He⁺ in a slab of width 5.5, m = 1: a two-sided bound from Temple's inequality, and the terms that raise the lower bound

An electron moves at distance r from a nucleus of charge 2 fixed at the origin. A hard wall confines it to −1.5 ≤ z ≤ 4. E is the lowest level with angular momentum 1 about the z axis. In atomic units
  H = −∇²/2 + V, with V = −2/r.
The task is to bound E from both sides, without a basis set. Proved bounds are rounded outwards at each step, starting from unrounded values. The window and the final percentages come from the printed energies, and a number after “at most” is rounded up.

The configurations are |z| ≤ r with −1.5 ≤ z ≤ 4. The lowest state is unique and has no nodes beyond those that its symmetry forces, so it is χ times a function of r and z, where χ = x + iy. As ∇²χ = 0, ∇²(χf) = χΔf, where Δf = ∇²f + 2∇χ·∇f/χ. Then
  |∇r|² = 1, |∇z|² = 1, ∇r·∇z = z/r, Δr = 4/r, Δz = 0.

Let E₁ be the next level among states of this form, or the start of their continuum if there is none. On these states (H − E)(H − E₁) ≥ 0, as no level lies between. For a trial state with mean ⟨H⟩ < E₁ and variance σ² = ⟨H²⟩ − ⟨H⟩², that gives
  ⟨H⟩ − σ²/(E₁ − ⟨H⟩) ≤ E ≤ ⟨H⟩ (Temple's inequality).
E₁ may be replaced by a proved lower bound that is still above ⟨H⟩, but not by a variational estimate, which is too high. So first bound E₁ from below.

Share the kinetic energy between K = −κ∇²/2 − 2/r and L = −η²∇²/2, with κ + η² = 1.
Take K first, without the wall. This is hydrogen-like, with levels −2/(κn²), and among all states with this angular momentum about the axis there is one with n = 2 below those with n = 3. So its two lowest levels are at least K₀ = −1/(2κ) and K₁ = −2/(9κ).
Now take L. Motion along the walls is free, so the spectrum is continuous from its lowest point, and motion between them costs at least η²π²/60.5, where π² > 9.86. So its two lowest levels are at least L₀ = 0.1629η² and L₁ = 0.1629η².
By Weyl's inequality, E₁ is at least K₁ + L₀ and at least K₀ + L₁. Scan η from 0 to 0.95 in steps of 0.05. Some of the results, including the best, are:
  η | K₁ + L₀ | K₀ + L₁
  0 | −0.223 | −0.500
  0.3 | −0.230 | −0.535
  0.6 | −0.289 | −0.723
  0.9 | −1.038 | −2.500
The best is η = 0, which proves E₁ ≥ −0.223.

Another way is to use 1/r ≤ 1/ρ, where ρ is the distance from the axis. The motions along and across the axis then separate. Across it, there is a two-dimensional hydrogen-like atom, with levels −2/n², and with this angular momentum the lowest two have n = 3/2 and 5/2, and are −8/9 and −8/25. Along it, the levels between the walls are at least j²π²/60.5, and as π² > 9.86, those with j = 1 and 2 are at least 0.1629 and 0.6519. Exciting one or the other gives at least −0.158 or −0.237, which proves E₁ ≥ −0.237.

The better of these is E₁ ≥ −0.223. Now take ψ = χwP exp(−S), where w = 6 + 2.5z − z² vanishes on the wall. For any function g,
  H(χg exp(−S)) = χ(Wg + ∇S·∇g − Δg/2) exp(−S), with W = V + ΔS/2 − |∇S|²/2.
The variance is the mean square of Hψ/ψ − ⟨H⟩, the deviation of the local energy. Each round shows how much of it lies in a few regions, but chooses its term by scanning a fixed list of 18 terms for P and 3 for S, with S limited to three terms in all. A constant in a denominator is tried at two values, and the better is used. Terms are ranked by the lower bound that they give. The best term, one of the next four, the one with the lowest ⟨H⟩ and a few drawn at random are shortlisted and optimized more thoroughly, and the best of them is kept. A large variational calculation, which is no part of the proof, is done first to set the regions and the constants, to measure gains and to judge when to stop.
The tables below are only computed. Those of the shortlists use unrounded values, and leave out near-ties with the best. For each state that is kept, P is optimized again after S is rounded, and ⟨H⟩ and σ² are enclosed by quadrature with rigorous error bounds.

Start with S = 0.85r and P = 1.
Then ⟨H⟩ ≈ −0.3780 and σ² ≤ 0.0193. Temple's correction is at most 0.0193/0.155 ≤ 0.125, which proves −0.504 ≤ E ≤ −0.378.

Round 1. Of four regions, which may overlap, those with the most variance are:
  region | probability | share of σ² | mean deviation there
  r < 1.1 | 5% | 20% | −0.21
  z < −0.5 | 6% | 48% | −0.20
  z > 2 | 7% | 17% | −0.13
With all the parameters optimized again for each shortlisted term:
  term | its coefficient | ⟨H⟩ | σ² | lower bound
  z²/(5 + r) in P | 0.68 | −0.3870 | 0.00946 | −0.445
  r in P | no gain (meaning under about 1% of what is left to gain)
  z in P | −0.038 | −0.3792 | 0.0189 | −0.500
  r³ in P | 0.0040 | −0.3711 | 0.0183 | −0.495
  z² in S | −0.073 | −0.3877 | 0.00794 | −0.436
Keep z² in S. Rounded, S = 0.94r − 0.07z² and P = 1.
Then ⟨H⟩ ≈ −0.38824 and σ² ≤ 0.00793. Temple's correction is at most 0.00793/0.165 ≤ 0.0481, which proves −0.4364 ≤ E ≤ −0.3882.

Round 2. Of four regions, which may overlap, those with the most variance are:
  region | probability | share of σ² | mean deviation there
  r < 1.1 | 6% | 25% | −0.11
  z < −0.5 | 6% | 67% | −0.16
  z > 2 | 12% | 8% | 0.053
With all the parameters optimized again for each shortlisted term:
  term | its coefficient | ⟨H⟩ | σ² | lower bound
  z/(5 + r) in P | −0.79 | −0.39412 | 0.00398 | −0.4174
  z²/r in P | 0.035 | −0.38759 | 0.00775 | −0.4347
  r² in S | no gain
  z in P | −0.10 | −0.39388 | 0.00453 | −0.4204
  1/(2 + r + z) in P | 2.1 | −0.39103 | 0.00403 | −0.4150
  r²z in P | −0.0016 | −0.38844 | 0.00757 | −0.4342
Keep 1/(2 + r + z) in P, although z/(5 + r) in P gives a lower ⟨H⟩. Rounded, S = 0.86r − 0.065z² and P = 1 + 2/(2 + r + z).
Then ⟨H⟩ ≈ −0.39098 and σ² ≤ 0.00405. Temple's correction is at most 0.00405/0.167 ≤ 0.0243, which proves −0.4153 ≤ E ≤ −0.3909.

Round 3. Of four regions, which may overlap, those with the most variance are:
  region | probability | share of σ² | mean deviation there
  r > 4 | 13% | 27% | 0.064
  z < −0.5 | 7% | 64% | −0.04
  z > 2 | 11% | 16% | 0.044
With all the parameters optimized again for each shortlisted term:
  term | its coefficient | ⟨H⟩ | σ² | lower bound
  z²/r in P | 0.067 | −0.39138 | 0.00373 | −0.4136
  1/(10 + r²) in P | −270 | −0.39471 | 0.00284 | −0.4112
  r² in S | 0.033 | −0.39464 | 0.00226 | −0.4078
  r in P | −0.13 | −0.39419 | 0.00271 | −0.4100
  z³/r in P | −0.015 | −0.39151 | 0.00378 | −0.4139
  z³ in P | −0.0026 | −0.39135 | 0.00385 | −0.4142
Keep r² in S, although 1/(10 + r²) in P gives a lower ⟨H⟩. Rounded, S = 0.76r − 0.08z² + 0.03r² and P = 1 + 3/(2 + r + z).
Then ⟨H⟩ ≈ −0.39456 and σ² ≤ 0.00231. Temple's correction is at most 0.00231/0.171 ≤ 0.0136, which proves −0.4082 ≤ E ≤ −0.3945.
In one more round, the best term closes less than a fifth of the gap from the last table's best bound to the large calculation's E, so stop here.

The window is 0.014 wide. The large variational calculation gives E ≈ −0.3955 and E₁ ≤ −0.085 (computed). So 93% of the window lies below E, and a better bound on E₁ could cut Temple's correction by at most 45%.